Classical Heisenberg spins on the zincblende lattice, with J₁, J₂, J₂′ and J₃

The infinite zincblende lattice has sites (0,0,0) of type A and (1,1,1) of type B, repeated with periods (2,2,0), (2,0,2) and (0,2,2), with metric R² = x² + y² + z². Each site has a classical unit vector S in three dimensions, and H = Σ J Sᵢ·Sⱼ, counting each pair once, with couplings labelled by symmetry class.

class | R² | example | pairs per site
1 | 3 | (0,0,0) to (1,1,1), A–B | 2
2 | 8 | (0,0,0) to (2,2,0), A–A | 3
2′ | 8 | (−1,−1,1) to (1,1,1), B–B | 3
3 | 11 | (0,0,0) to (−3,1,1), A–B | 6

Bound the ground-state energy per site, E₀, for (J₁, J₂, J₂′, J₃) = (−20, 3, 9, 1), (4, 3, 3, 1), (−12, −3, 4, −11) and (12, 2, 1, −3).

Decimal bounds are rounded outwards (lower ones down, upper ones up). Gaps come from the printed bounds.

The Luttinger–Tisza method relaxes |S| = 1 on every site to ⟨|S|²⟩ = 1 on average. The energy is then a quadratic form in Fourier modes, so E₀ ≥ min λ(k), where λ is the lowest eigenvalue of Λ = ½ Σ J e^(ik·r), summed over the separations r from one sublattice to another. Here k·r = ux + vy + wz, and the sublattices are those of (0,0,0) and (1,1,1). The nonzero upper entries are
Λ₁₁ = 2J₂(cos 2u cos 2v + cos 2u cos 2w + cos 2v cos 2w)
Λ₁₂ = 2J₁(cos u cos v cos w − i sin u sin v sin w) + 2J₃(cos 3u cos v cos w + i sin 3u sin v sin w + cos u cos 3v cos w + i sin u sin 3v sin w + cos u cos v cos 3w + i sin u sin v sin 3w)
Λ₂₂ = 2J₂′(cos 2u cos 2v + cos 2u cos 2w + cos 2v cos 2w)

Symmetric points of the zone, with some exact eigenvalues, are:
k₁ = (0°, 0°, 0°)
k₂ = (90°, 0°, 0°): −2J₂′, −2J₂
k₃ = (90°, 45°, 0°): −2J₂′, −2J₂
k₄ = (45°, 45°, 45°): J₁ − 3J₃, 3J₃ − J₁

For (−20, 3, 9, 1), in terms of each class's mean C = ⟨Sᵢ·Sⱼ⟩, the energy per site is E = −40C₁ + 9C₂ + 27C₂′ + 6C₃ ≥ −82. A squared sum of the spins a, b, c, … of a cluster is never negative, and averaging it over the cluster's symmetry images constrains these means. Brackets give the classes of its pairs. Elaborate squares can do better than simple ones, but are listed only where they match the best bound from λ.
On the centred tetrahedron a (1,−1,−1), b (−1,1,−1), c (0,0,0), d (−1,−1,1), e (1,1,1) [ac, bc, cd, ce in class 1; ab, ad, ae, bd, be, de in 2′], ⟨|a + b − 2c + d + e|²⟩ = 8 − 16C₁ + 12C₂′, so L₁ = 2 − 4C₁ + 3C₂′ ≥ 0.
On the centred tetrahedron a (0,0,0), b (2,2,0), c (1,1,1), d (2,0,2), e (0,2,2) [ac, bc, cd, ce in 1; ab, ad, ae, bd, be, de in 2], L₂ = ⟨|a + b − c + d + e|²⟩ = 5 − 8C₁ + 12C₂ ≥ 0.
On the tetrahedron a (3,1,−1), b (2,−2,0), c (0,0,0), d (2,0,2) [bc, bd, cd in 2; ab, ac, ad in 3], L₃ = ⟨|2a + b + c + d|²⟩ = 7 + 6C₂ + 12C₃ ≥ 0. So E + 24 = 9L₁ + (1/2)L₂ + (1/2)L₃ ≥ 0.
In floating point, λ = −2.4708, −18, −18, −23 at the symmetric points. The least found is −23.0283, at k = (56.2°, 39.4°, 39.4°). A grid of N steps along each reciprocal period misses at most B(2π/N)²/8, where B sums bounds on Λ's second derivatives in those phases. With B = 927/8, the grids N = 8, 64, 256 (refined only where needed, in interval arithmetic) have the least λ = −23, −23.0283, −23.0283, and so prove E₀ ≥ −32.0, −23.17, −23.0371, in 4 s.
Lyons and Kaplan fix ⟨|S|²⟩ on each type of site, so a shift of Λ’s diagonal that sums to zero costs unit spins nothing. Adding −49/100 on A and 49/100 on B lifts the least λ to −23.0209, at k = (54.6°, 40.2°, 40.2°). With B = 927/8, the grid N = 256 has the least λ = −23.02085, and so proves E₀ ≥ −23.0296, in 3 s.
Coplanar spins at azimuth k·r + φ on the site at r (one φ for each sublattice), with k = (54.6°, 40.2°, 40.2°), φ = (0°, 45.2°), all at polar angle 90° (as whenever none is given), have C = (0.479093, −0.027293, −0.027293, −0.479102) and E ≤ −23.0208. So −23.0296 ≤ E₀ ≤ −23.0208. Relative to the size of the upper bound, the gaps were 256% (bonds), 4.3% (squares), 0.071% (Luttinger–Tisza, mostly from the grid) and 0.038% (Lyons–Kaplan, all from the grid and rounding).

For (4, 3, 3, 1), E = 8C₁ + 9C₂ + 9C₂′ + 6C₃ ≥ −32.
On the sites of L₂, L₄ = ⟨|a + b + c + d + e|²⟩ = 5 + 8C₁ + 12C₂ ≥ 0.
On the regular tetrahedron a (0,0,0), b (−2,2,0), c (−2,0,2), d (0,2,2) [all pairs in class 2], ⟨|a + b + c + d|²⟩ = 4 + 12C₂, so L₅ = 1 + 3C₂ ≥ 0.
On a (1,−1,−1), b (3,1,−1), c (0,0,0), d (2,2,0), e (3,−1,1), f (1,1,1) [ac, bd, cf, df in 1; cd in 2; ab, ae, af, be, bf, ef in 2′; ad, bc, ce, de in 3], ⟨|a + b + c + d + e + f|²⟩ = 6 + 8C₁ + 2C₂ + 12C₂′ + 8C₃, so L₆ = 3 + 4C₁ + C₂ + 6C₂′ + 4C₃ ≥ 0. So E + 29/4 = (1/4)L₄ + (3/2)L₅ + (3/2)L₆ ≥ 0.
Here λ = 4, −6, −6, −1 at the symmetric points. The least found is −6.3923, at k = (82.3°, 0°, 0°). With B = 351/8, the grids N = 8, 64, 8192 have the least λ = −6.1920, −6.3889, −6.3923, and so prove E₀ ≥ −9.6, −6.442, −6.3924, in 2 s.
Coplanar spins with k = (82.3°, 0°, 0°), φ = (0°, 180°) have C = (−0.133986, −0.309397, −0.309397, 0.041455) and E ≤ −6.3923. So −6.3924 ≤ E₀ ≤ −6.3923. The gaps were 401% (bonds), 13% (squares) and 0.0016% (Luttinger–Tisza, all from the grid and rounding).

For (−12, −3, 4, −11), E = −24C₁ − 9C₂ + 12C₂′ − 66C₃ ≥ −111.
On (3,1,−1), (0,0,0), (3,−1,1) [ac in 2′; ab, bc in 3], ⟨|a − 2b + c|²⟩ = 6 + 2C₂′ − 8C₃, so L₇ = 3 + C₂′ − 4C₃ ≥ 0. So E + 87 = 12L₇ + 24(1 − C₁) + 9(1 − C₂) + 18(1 − C₃) ≥ 0.
Here λ = −89.4175, −8, −8, −21 at the symmetric points. The least found is −89.4175, at k₁. That is weaker than the bound so far. The eigenvector at (0°, 0°, 0°) would need |S|² = (1.23, 0.77) on the sublattices.
Adding 21 on A and −21 on B lifts the least λ to −87, at k₁.
Collinear spins with k = (0°, 0°, 0°), φ = (0°, 0°) have C = (1, 1, 1, 1) and E = −87. So E₀ = −87. The gaps were 28% (bonds) and 0 (squares).

For (12, 2, 1, −3), E = 24C₁ + 6C₂ + 3C₂′ − 18C₃ ≥ −51.
On the tetrahedron a (0,0,0), b (−2,2,0), c (−1,−1,1), d (1,1,1) [ac, ad in 1; ab in 2; cd in 2′; bc, bd in 3], ⟨|a − b + c + d|²⟩ = 4 + 4C₁ − 2C₂ + 2C₂′ − 4C₃, so L₈ = 2 + 2C₁ − C₂ + C₂′ − 2C₃ ≥ 0.
On the sites of L₁, ⟨|a + b + 2c + d + e|²⟩ = 8 + 16C₁ + 12C₂′, so L₉ = 2 + 4C₁ + 3C₂′ ≥ 0.
On a (1,−1,−1), b (0,0,0), c (2,2,0), d (3,−1,1), e (1,1,1), f (2,0,2) [ab, be, ce, df, ef in 1; bc, bf, cf in 2; ad, ae, de in 2′; ac, af, bd, cd in 3], ⟨|b + 2c + 2e + f − a − d|²⟩ = 12 + 12C₁ + 10C₂ − 6C₂′ − 12C₃, so L₁₀ = 6 + 6C₁ + 5C₂ − 3C₂′ − 6C₃ ≥ 0.
On a (1,−1,−1), b (2,−2,0), c (0,0,0), d (−1,−1,1), e (1,1,1), f (2,0,2) [ab, ac, cd, ce, ef in 1; bc, bf, cf in 2; ad, ae, de in 2′; af, bd, be, df in 3], ⟨|a − b + 2c + 2d + e − f|²⟩ = 12 + 12C₁ − 6C₂ + 10C₂′ − 12C₃, so L₁₁ = 6 + 6C₁ − 3C₂ + 5C₂′ − 6C₃ ≥ 0. So E + 21 = (9/4)L₈ + (3/2)L₉ + (15/8)L₁₀ + (3/8)L₁₁ ≥ 0.
Here λ = 2.2918, −4, −4, −21 at the symmetric points. The least found is −21, at k₄.
Collinear spins with k = (45°, 45°, 45°), φ = (0°, −135°) have C = (−1/2, 0, 0, 1/2) and E = −21. So E₀ = −21. The gaps were 143% (bonds) and 0 (squares).